Casimir inequalities for a spin-(½, ½, 1, 1) Heisenberg strip with four sites, two triangles and one pendant spin per cell

Each cell n ∈ ℤ has spins aₙ, bₙ, cₙ and dₙ of lengths ½, ½, 1 and 1 (ħ = 1), and

H = Σₙ [4 (aₙ·bₙ + aₙ·cₙ + aₙ·aₙ₊₁ + bₙ·cₙ + cₙ·aₙ₊₁) + cₙ·dₙ].

Bound the ground-state energy per cell, e, in exact rationals by adding angular momenta.

Bounds and percentage ranges are rounded outwards (lower ends down, upper ends up), but a fraction's decimal after ≈ is rounded to the nearest. The gap and percentages come from the printed bounds.

Averaged over n, let x = ⟨aₙ·bₙ⟩, y = ⟨aₙ·cₙ⟩, z = ⟨aₙ·aₙ₊₁⟩, u = ⟨bₙ·cₙ⟩, v = ⟨cₙ·dₙ⟩ and w = ⟨cₙ·aₙ₊₁⟩, so that e = 4x + 4y + 4z + 4u + v + 4w. A block here is two groups of spins, with one coupling inside each and one between them. The pairs in a group of total length A add up to [A(A + 1) − Σs(s + 1)]/2, and groups of lengths A ≥ B have a scalar product in [−B(A + 1), AB]. A block's lowest level is a linear inequality on the means, and a linear program combines these.

Single bonds give x ≥ −3/4, y ≥ −1, z ≥ −3/4, u ≥ −1, v ≥ −2 and w ≥ −1, so e ≥ −3 − 4 − 3 − 4 − 2 − 4 = −20.

Blocks of three spins:
- With a₁ + c₁ of length ½ or 3/2, 3 b₁·(a₁ + c₁) + a₁·c₁ is at least −9/4 − 1 = −13/4 or −15/4 + 1/2 = −13/4, so 3x + y + 3u ≥ −13/4 (the last optimum had −25/4).
- With a₁ + a₂ of length 0 or 1, c₁·(a₁ + a₂) + 2 a₁·a₂ is at least 0 − 3/2 = −3/2 or −2 + 1/2 = −3/2, so y + 2z + w ≥ −3/2 (was −7/2).
- With a₁ + c₁ of length ½ or 3/2, 3 a₂·(a₁ + c₁) + a₁·c₁ is at least −9/4 − 1 = −13/4 or −15/4 + 1/2 = −13/4, so y + 3z + 3w ≥ −13/4 (was −25/4).
- a₂·(c₁ + c₂) ≥ −½×(2 + 1), so y + w ≥ −3/2 (was −2).
- c₁·(d₁ + a₂) ≥ −1×(3/2 + 1), so v + w ≥ −5/2 (was −3).
Then e = (4/3)(3x + y + 3u) + (7/4)(y + 2z + w) + (1/6)(y + 3z + 3w) + (3/4)(y + w) + (v + w) ≥ −13/3 − 21/8 − 13/24 − 9/8 − 5/2 = −89/8 = −11.125. An optimal point is x = 0, y = −5/8, z = 0, u = −7/8, v = −13/8, w = −7/8.

Blocks of up to four spins:
- With a₁ + c₁ of length ½ or 3/2, (a₁ + c₁)·(b₁ + a₂) + a₁·c₁ is at least −1 − 1 = −2 or −5/2 + 1/2 = −2, so x + y + z + u + w ≥ −2 (was −19/8).
- With a₁ + b₁ of length 0 or 1, c₁·(a₁ + b₁) + 2 a₁·b₁ is at least 0 − 3/2 = −3/2 or −2 + 1/2 = −3/2, so 2x + y + u ≥ −3/2.
- c₁·(b₁ + d₁ + a₂) ≥ −1×(2 + 1), so u + v + w ≥ −3 (was −27/8).
Then e = 2(x + y + z + u + w) + (2x + y + u) + (y + 2z + w) + (u + v + w) ≥ −4 − 3/2 − 3/2 − 3 = −10. An optimal point is x = −5/12, y = −1/6, z = −5/12, u = −1/2, v = −2, w = −1/2. Such blocks of five or six gain nothing in x, y, z, u, v and w alone.

Bring in the uncoupled p = ⟨aₙ·dₙ⟩, which must cancel in the end:
- With a₁ + c₁ of length ½ or 3/2, (a₁ + c₁)·(b₁ + d₁ + a₂) + 2 a₁·c₁ is at least −3/2 − 2 = −7/2 or −9/2 + 1 = −7/2, so x + 2y + z + u + v + w + p ≥ −7/2.
- With c₁ + d₁ of length 0, 1 or 2, −2 a₁·(c₁ + d₁) + c₁·d₁ is at least 0 − 2 = −2, −1 − 1 = −2 or −2 + 1 = −1, so −2y + v − 2p ≥ −2.
Then e = (2/3)(x + 2y + z + u + v + w + p) + (10/3)(x + y + z + u + w) + (1/3)(−2y + v − 2p) ≥ −7/3 − 20/3 − 2/3 = −29/3 ≈ −9.6667. An optimal point is x = −7/36, y = −1/3, z = −17/36, u = −7/9, v = −5/3, w = −2/9, p = 1/2.

Bring in the uncoupled q = ⟨dₙ·aₙ₊₁⟩, r = ⟨bₙ·dₙ⟩ and t = ⟨bₙ·aₙ₊₁⟩, which must cancel in the end:
- With a₁ + b₁ + d₁ + a₂ of length ½, 3/2 or 5/2, 5 c₁·(a₁ + b₁ + d₁ + a₂) + 2 (a₁·b₁ + a₁·d₁ + a₁·a₂ + b₁·d₁ + b₁·a₂ + d₁·a₂) is at least −5 − 7/2 = −17/2, −25/2 − 1/2 = −13 or −35/2 + 9/2 = −13, so 2x + 5y + 2z + 5u + 5v + 5w + 2p + 2q + 2r + 2t ≥ −13.
- With a₁ + b₁ + c₁ of length 0, 1 or 2, 2 (d₁ + a₂)·(a₁ + b₁ + c₁) + 5 (a₁·b₁ + a₁·c₁ + b₁·c₁) is at least 0 − 35/4 = −35/4, −5 − 15/4 = −35/4 or −9 + 25/4 = −11/4, so 5x + 5y + 2z + 5u + 2v + 2w + 2p + 2r + 2t ≥ −35/4.
- a₂·(a₁ + b₂ + a₃) ≥ −½×(3/2 + 1), so x + 2z ≥ −5/4.
- a₂·(a₁ + c₁ + b₂ + a₃) ≥ −½×(5/2 + 1), so x + 2z + w ≥ −7/4.
- With a₁ + b₁ + a₂ of length ½ or 3/2, −3 d₁·(a₁ + b₁ + a₂) + 2 (a₁·b₁ + a₁·a₂ + b₁·a₂) is at least −3/2 − 3/2 = −3 or −9/2 + 3/2 = −3, so 2x + 2z − 3p − 3q − 3r + 2t ≥ −3.
- With a₁ + b₁ of length 0 or 1, −d₁·(a₁ + b₁) + a₁·b₁ is at least 0 − 3/4 = −3/4 or −1 + 1/4 = −3/4, so x − p − r ≥ −3/4.
- b₁·a₂ ≤ ½×½, so t ≤ 1/4.
Then e = (21/115)(2x + 5y + 2z + 5u + 5v + 5w + 2p + 2q + 2r + 2t) + (1/23)(5x + 5y + 2z + 5u + 2v + 2w + 2p + 2r + 2t) + (66/23)(x + y + z + u + w) + (2/23)(x + 2z) + (3/23)(x + 2z + w) + (14/115)(2x + 2z − 3p − 3q − 3r + 2t) + (2/23)(x − p − r) − (16/23)t ≥ −273/115 − 35/92 − 132/23 − 5/46 − 21/92 − 42/115 − 3/46 − 4/23 = −217/23 ≈ −9.4348. An optimal point is x = −33/92, y = −1/46, z = −41/92, u = −31/46, v = −33/23, w = −1/2, p = 3/46, q = 11/46, r = 15/46, t = 1/4.

All two-group blocks of up to six among nine consecutive spins (ordered a₁, b₁, c₁, d₁, a₂, …), with 32 unknowns, give e ≥ −1175/126 ≈ −9.3254 from 11 inequalities, a separate certificate that is not printed. The uncoupled p, q, r and t were picked with hindsight, by trying subsets of the means in this program's certificate.

From above, take products of blocks in which two groups at full length are coupled to their least total spin. The projection theorem gives the moments, and a bond between blocks has their product. Periods of 1 and 2 cells were searched.
- Single spins, repeated every cell: point a₁, b₁, d₁ up and c₁ down. Then x = 1/4, y = −1/2, z = 1/4, u = −1/2, v = −1 and w = −1/2, so e ≤ −5.
- Pairs, repeated every two cells: couple a₁ with b₁ to a singlet, so that ⟨a₁·b₁⟩ = −3/4; couple c₁ with a₂ to total spin ½, pointing up, so that ⟨c₁·a₂⟩ = −1, ⟨cᶻ₁⟩ = 2/3 and ⟨aᶻ₂⟩ = −1/6; likewise c₂ with b₂, pointing up; point d₁, d₂ down. Then x = (−3/4 + 1/36)/2 = −13/36, y = (0 − 1/9)/2 = −1/18, z = 0, u = (0 − 1)/2 = −1/2, v = −2/3 and w = (−1 + 0)/2 = −1/2, so e ≤ −19/3 ≈ −6.3333.
- Up to five spins, repeated every cell: couple b₁ + a₂ (spin 1) with c₁ to a singlet, so that, for example, ⟨b₁·c₁⟩ = −1; point d₁ up. Then x = 0, y = 0, z = 0, u = −1, v = 0 and w = −1, so e ≤ −8.

Numerically, locally translation-invariant density matrices on 9 spins certify e ≥ −8.739 (1 s for the best cluster tried), and a matrix-product state of bond dimension 32 certifies e ≤ −8.611 (3 s). The gap between the rational bounds −1175/126 (from all two-group blocks) and −8 is 1.33, about 15% of |e| ≈ 8.611. By the numerical bounds, the rational lower bound's own error is 44 to 54% of that gap.

The matrix-product state has x = −0.1457, y = 0.0985, z = −0.1521, u = −0.8712, v = −1.1338, w = −0.7988, p = −0.1619, q = 0.4033, r = 0.4080 and t = 0.2399 (uncertified). Its excess over −217/23 is the sum of each inequality's slack times its multiplier:

inequality | slack | multiplier | product
2x + 5y + 2z + 5u + 5v + 5w + 2p + 2q + 2r + 2t ≥ −13 | 0.6565 | 21/115 | 0.1199
5x + 5y + 2z + 5u + 2v + 2w + 2p + 2r + 2t ≥ −35/4 | 0.9606 | 1/23 | 0.0418
x + y + z + u + w ≥ −2 | 0.1307 | 66/23 | 0.3751
x + 2z ≥ −5/4 | 0.8001 | 2/23 | 0.0696
x + 2z + w ≥ −7/4 | 0.5013 | 3/23 | 0.0654
2x + 2z − 3p − 3q − 3r + 2t ≥ −3 | 0.9360 | 14/115 | 0.1139
x − p − r ≥ −3/4 | 0.3582 | 2/23 | 0.0311
t ≤ 1/4 | 0.0101 | 16/23 | 0.0070

These products, from the rounded means, add up to 0.8238.